Be₂⁷⁺ at a bond length of 1, lowest δu state: a moment bootstrap for the energy, and which identities to add

An electron moves around two fixed nuclei on the z axis: A, of charge 4, at z = −0.5, and B, of charge 4, at z = 0.5. Its distances are a from A and b from B. E is the lowest level with angular momentum 2 about the z axis that is odd in z. In atomic units, without the constant Coulomb energy between A and B,
  H = −∇²/2 + V, with V = −4/a − 4/b.
A large variational calculation gives E ≈ −1.99209 (computed), and the continuum for this symmetry starts at 0. The task is to prove a lower bound without a basis set.

The configurations are |a − b| ≤ 1 ≤ a + b. Let c = (a² + b² − 1)/(2ab), the cosine of the angle between the directions to A and B. Also z = (a² − b²)/2. The lowest state is unique and has no nodes beyond those that its symmetry forces, so it is χ times a function of a and b that is symmetric in a and b, where χ = (x + iy)²z. As ∇²χ = 0, ∇²(χf) = χΔf, where Δf = ∇²f + 2∇χ·∇f/χ. Then
  |∇a|² = 1, |∇b|² = 1, ∇a·∇b = c, Δa = 1/(az) + 8/a, Δb = 8/b − 1/(bz).

Let ψ be the lowest state, ⟨X⟩ the mean of X with weight |ψ|², and g = ∇ ln(ψ/χ). For any function f, ⟨f(H − E)⟩ = 0, which after integrating by parts reads
  ⟨f|g|²/2 + f(V − E) − Δf/4⟩ = 0.
For any vector field Y, integrating by parts gives
  ⟨Y·g + div Y/2⟩ = 0,
where div includes the weight |χ|², so that div(h∇v) = ∇h·∇v + hΔv. Here Y and ∇f must stay bounded near the charges, have no jumps, and grow at most like a power, so that no boundary term is left. The bootstrap keeps a few of these identities, forgets that they come from a wave function, and allows any probability distribution of the configuration and of g that satisfies them. The bound is the lowest energy of any allowed distribution. An identity that this distribution already satisfies can't improve it alone. One that it violates may not either, if other distributions tie with it. To prove a bound, add the identities with multipliers, so that f and Y become sums. Completing the square in g gives
  ⟨f(V − E) − Δf/4 + div Y/2 − |Y|²/(2f)⟩ ≤ 0, provided that f ≥ 0.
So if the function in these brackets is nowhere negative with E₀ in place of E, then (E − E₀)⟨f⟩ ≥ 0, and E ≥ E₀. “Proved” means that this was verified rigorously for all configurations by Bernstein subdivision. Proved bounds are rounded down, and the gaps and their percentages come from the bounds and E as printed. Limits are for ε → 0⁺, and a vanishing probability can still add to a mean that is large there. The distributions are rounded, so they meet even the kept identities only to within about 3% of their terms.

Each round scans a list of 16 simple identities for single additions, taking each f with its matching Y. It also looks for groups, by adding all the identities up to some degree and, if they gain, dropping the least useful in turn. It sets aside additions that gain too little, are numerically doubtful, or would bring more than 6 new identities or 17 in all. Of the rest it keeps the one with the largest estimate of ln(old gap/new gap)/(n + 1), even if another has a better bound. Here n is the number of identities added, and the gap is to the computed E. Any other additions shown are picked afterwards, and only if their bounds are worse and don't nearly tie. The tests on the distributions also come afterwards, and play no part in the choice.

Start with (1) and (2):
  (1) f = 1: ⟨|g|²⟩/2 − 4⟨1/a⟩ − 4⟨1/b⟩ − E = 0.
  (2) Y = ∇a + ∇b: ⟨∇a·g⟩ + ⟨∇b·g⟩ + ⟨1/(az)⟩/2 − ⟨1/(bz)⟩/2 + 4⟨1/a⟩ + 4⟨1/b⟩ = 0.
With f = 1 and Y = 1.334∇a + 1.334∇b, E ≥ −3.56 is proved, which leaves a gap of 1.6 to the computed E.
The allowed distribution with the lowest energy is about this one (computed), which no wave function has:
  probability 1 at a = 1/ε + 1, b = 1/ε (far away, on the axis, on the side of B), with g = −1.33∇a − 1.33∇b
  probability 1.8ε at a = 1 + ε, b = ε (at B), with g = −1.33∇a − 1.33∇b

Round 1. Some of the candidate identities, tested on this distribution with E = −3.56:
  (3) f = ab: ⟨ab|g|²⟩/2 + ⟨a/(bz)⟩/4 − ⟨b/(az)⟩/4 − 2⟨a/b⟩ − 2⟨b/a⟩ − 4⟨a⟩ − 4⟨b⟩ − ⟨c⟩/2 − E⟨ab⟩ = 0.
    Here the left side tends to +∞.
  (4) Y = ab∇a + ab∇b: ⟨ab∇a·g⟩ + ⟨ab∇b·g⟩ − ⟨a/z⟩/2 + ⟨b/z⟩/2 + ⟨a(9 + c)⟩/2 + ⟨b(9 + c)⟩/2 = 0.
    Here the left side tends to −∞.
  (5) f = a + b: ⟨(a + b)|g|²⟩/2 − ⟨1/(az)⟩/4 + ⟨1/(bz)⟩/4 − 2⟨1/a⟩ − 2⟨1/b⟩ − 8 − 4⟨a/b⟩ − 4⟨b/a⟩ − E⟨a + b⟩ = 0.
    Here the left side tends to +∞.
  (6) Y = a∇b + b∇a: ⟨b∇a·g⟩ + ⟨a∇b·g⟩ − ⟨a/(bz)⟩/2 + ⟨b/(az)⟩/2 + 4⟨a/b⟩ + 4⟨b/a⟩ + ⟨c⟩ = 0.
    Here the left side tends to −∞.
  (7) f = a²b + ab²: ⟨(a²b + ab²)|g|²⟩/2 + ⟨a²/(bz)⟩/4 + ⟨a/z⟩/2 − ⟨b²/(az)⟩/4 − ⟨b/z⟩/2 − 2⟨a²/b⟩ − 9⟨a⟩/2 − 2⟨b²/a⟩ − 9⟨b⟩/2 − 4⟨a²⟩ − 8⟨ab⟩ − ⟨ac⟩ − 4⟨b²⟩ − ⟨bc⟩ − E⟨a²b + ab²⟩ = 0.
    Here the left side tends to +∞.
  (8) Y = a²b∇b + ab²∇a: ⟨ab²∇a·g⟩ + ⟨a²b∇b·g⟩ − ⟨a²/z⟩/2 + ⟨b²/z⟩/2 + 9⟨a²⟩/2 + 9⟨b²⟩/2 + 2⟨abc⟩ = 0.
    Here the left side tends to −∞.
  (9) Y = a²b∇a + ab²∇b: ⟨a²b∇a·g⟩ + ⟨ab²∇b·g⟩ + 10⟨ab⟩ + ⟨a²c⟩/2 + ⟨b²c⟩/2 = 0.
    Here the left side tends to −∞.
Adding identities to those kept so far would give (computed):
  (3) and (4): E ≥ −2.24
  (5) and (6): E ≥ −2.07
  (7), (8) and (9): E ≥ −2.19
Keep (5) and (6). Leaving one of them out would give, for example (computed):
  (5) alone: E ≥ −2.20
With f = 1 + 0.4a + 0.4b and Y = (1.67 + 0.63b)∇a + (1.67 + 0.63a)∇b, E ≥ −2.068 is proved, which leaves a gap of 0.076.

Round 2. Some of the candidate identities:
  (10) f = a² + b²: ⟨(a² + b²)|g|²⟩/2 − 9 − 4⟨a²/b⟩ − 4⟨a⟩ − 4⟨b²/a⟩ − 4⟨b⟩ − E⟨a² + b²⟩ = 0.
  (11) f = a³ + b³: ⟨(a³ + b³)|g|²⟩/2 − 3⟨a/z⟩/4 + 3⟨b/z⟩/4 − 15⟨a⟩/2 − 15⟨b⟩/2 − 4⟨a³/b⟩ − 4⟨a²⟩ − 4⟨b³/a⟩ − 4⟨b²⟩ − E⟨a³ + b³⟩ = 0.
  (12) Y = a³∇b + b³∇a: ⟨b³∇a·g⟩ + ⟨a³∇b·g⟩ − ⟨a³/(bz)⟩/2 + ⟨b³/(az)⟩/2 + 4⟨a³/b⟩ + 4⟨b³/a⟩ + 3⟨a²c⟩/2 + 3⟨b²c⟩/2 = 0.
  (13) Y = a³∇a + b³∇b: ⟨a³∇a·g⟩ + ⟨b³∇b·g⟩ + ⟨a²/z⟩/2 − ⟨b²/z⟩/2 + 11⟨a²⟩/2 + 11⟨b²⟩/2 = 0.
  (14) Y = a∇a + b∇b: ⟨a∇a·g⟩ + ⟨b∇b·g⟩ + 9 = 0.
Adding identities to those kept so far would give (computed):
  (11), (12) and (13): E ≥ −2.061
  (10) and (11): E ≥ −2.018
  (14): E ≥ −2.063
Keep (10) and (11). Leaving one of them out would give, for example (computed):
  (10) alone: no gain (meaning under about 1% of what is left to gain)
  (11) alone: no gain
With f = 1 + 1.007a + 1.007b − 0.193a² − 0.193b² + 0.023a³ + 0.023b³ and Y = (2.385 + 0.9b)∇a + (2.385 + 0.9a)∇b, E ≥ −2.019 is proved, which leaves a gap of 0.027.

Round 3. Some of the candidate identities:
  (15) Y = a²∇a + b²∇b: ⟨a²∇a·g⟩ + ⟨b²∇b·g⟩ + ⟨a/z⟩/2 − ⟨b/z⟩/2 + 5⟨a⟩ + 5⟨b⟩ = 0.
Adding identities to those kept so far would give (computed):
  (15): E ≥ −2.0094
  (14): E ≥ −2.0112
  (3) and (4): E ≥ −2.0109
Keep (15). With f = 1 + 0.496a + 0.496b − 0.134a² − 0.134b² + 0.012a³ + 0.012b³ and Y = (1.774 + 0.33b − 0.06a²)∇a + (1.774 + 0.33a − 0.06b²)∇b, E ≥ −2.0096 is proved, which leaves a gap of 0.018.

Round 4. Some of the candidate identities:
  (16) Y = a²∇b + b²∇a: ⟨b²∇a·g⟩ + ⟨a²∇b·g⟩ − ⟨a²/(bz)⟩/2 + ⟨b²/(az)⟩/2 + 4⟨a²/b⟩ + 4⟨b²/a⟩ + ⟨ac⟩ + ⟨bc⟩ = 0.
Adding identities to those kept so far would give (computed):
  (8): E ≥ −2.0084
  (3) and (14): E ≥ −2.0060
  (16): no gain
  (4): E ≥ −2.0084
Keep (3) and (14). Leaving one of them out would give, for example (computed):
  (3) alone: E ≥ −2.0074
  (14) alone: E ≥ −2.0086
With f = 1 + 0.899a + 0.899b − 0.27a² + 0.12ab − 0.27b² + 0.016a³ + 0.016b³ and Y = (2.066 + 0.3a + 0.65b − 0.157a²)∇a + (2.066 + 0.65a + 0.3b − 0.157b²)∇b, E ≥ −2.0064 is proved, which leaves a gap of 0.014.
One more round was tried, but did not end in a better proved bound.

With 9 identities, the gap is 0.91% of the first one, and 0.72% of the binding energy.